Certified correlations of the spin-(1, ½, ½) Heisenberg comb with two-spin teeth

Each cell n ∈ ℤ has spins aₙ, bₙ and cₙ of lengths 1, ½ and ½ (ħ = 1), and

H = Σₙ [aₙ·aₙ₊₁ + aₙ·bₙ − bₙ·cₙ].

Bound the mean of O = aₙ·bₙ, averaged over n, in every ground state, and then other correlations.

Bounds are rounded outwards (lower ones down, upper ones up). Widths come from the printed bounds.

The spectrum of O runs from −1 to 0.5. A matrix-product state of bond dimension χ = 48 has energy at most U = −2.2181 per cell. A ground state of H is a trial state for H + tΣₙO, so if that operator's energy is at least L(t), then t⟨O⟩ ≥ L(t) − U.

For t = −1, that operator is the sum of the translates of

K = a₁·a₂ − b₁·c₁.

The sectors of K begin at −1.25 for total spin 0, −2.25 for 1, −1.25 for 2 and 0.75 for 3. So ⟨O⟩ ≤ (−2.25 + 2.2181)/(−1) ≤ 0.032.

Averaged over translations, any state's density matrix on the consecutive sites b₁, c₁, a₂, b₂, c₂, a₃, b₃, c₃, a₄ (written b₁…a₄) has equal marginals on its first and last six spins. Minimizing the energy over all such matrices, at round values of t picked with hindsight from the optimization below, gives:

t | L(t) | ⟨O⟩
−1 | −1.751 | ≤ −0.467
−0.5 | −1.934 | ≤ −0.568
−0.2 | −2.1349 | ≤ −0.416
0.5 | −2.702 | ≥ −0.968
1 | −3.149 | ≥ −0.931
2 | −4.089 | ≥ −0.936

With t optimized for each side, and shown rounded, the interval closes as follows. Each row rests on separate certificates, which are not printed. At infinite t, H drops out, which leaves a bound on O alone, such as an end of its spectrum. Widths are fractions of the operator's spectral range.

best cluster tried of each length, by L(0) | L(0) | best t (lower, upper) | ⟨O⟩ | width | time
a₁…a₂ | −2.680 | ∞, −1.047 | −1 to 0.032 | 69% | 0.3 s
a₁…b₂ | −2.660 | ∞, −1.04 | −1 to 0.032 | 69% | 0.1 s
a₁…c₂ | −2.660 | ∞, −1.04 | −1 to 0.032 | 69% | 0.1 s
a₁…a₃ | −2.323 | 1.83, −0.688 | −0.948 to −0.539 | 27% | 0.3 s
c₁…a₄ | −2.298 | 1.4, −0.605 | −0.936 to −0.555 | 25% | 0.4 s
b₁…a₄ | −2.287 | 1.227, −0.553 | −0.929 to −0.570 | 24% | 1 s

Without any U, b₁…a₄ allows −1 to 0.5; with U = −1.74999 (χ = 1), −1 to 0.001; with U = −2.153 (χ = 2), −0.967 to −0.466; with U = −2.2 (χ = 4), −0.943 to −0.538.

The same method bounds other means. The last two columns, from the density matrix that gives L(0) and from the trial state, are uncertified.

operator | spectral range | proved on b₁…a₄ | width | at L(0) | trial state
aₙ·aₙ₊₁ | 3 | −1.409 to −1.096 | 10% | −1.283 | −1.222
aₙ·bₙ | 1.5 | −0.929 to −0.570 | 24% | −0.782 | −0.773
bₙ·cₙ | 1 | 0.111 to 0.25 | 14% | 0.220 | 0.224
cₙ·aₙ₊₁ | 1.5 | 0.067 to 0.499 | 29% | 0.384 | 0.405
aₙ·cₙ | 1.5 | −0.703 to −0.122 | 39% | −0.450 | −0.460
bₙ·aₙ₊₁ | 1.5 | 0.328 to 0.497 | 11% | 0.447 | 0.444
cₙ·bₙ₊₁ | 1 | −0.464 to 0.007 | 47% | −0.273 | −0.249
bₙ·bₙ₊₁ | 1 | −0.376 to −0.113 | 26% | −0.266 | −0.240
cₙ·cₙ₊₁ | 1 | −0.487 to 0.196 | 68% | −0.414 | −0.314

These averages over n have consequences. The spins aₙ and aₙ₊₁ are entangled for at least some n, as −1.096 < −1, the limit for separable states. The spins aₙ and bₙ are entangled for at least some n, as −0.57 < −0.5. The signs of ⟨cₙ·bₙ₊₁⟩ and ⟨cₙ·cₙ₊₁⟩ stay open.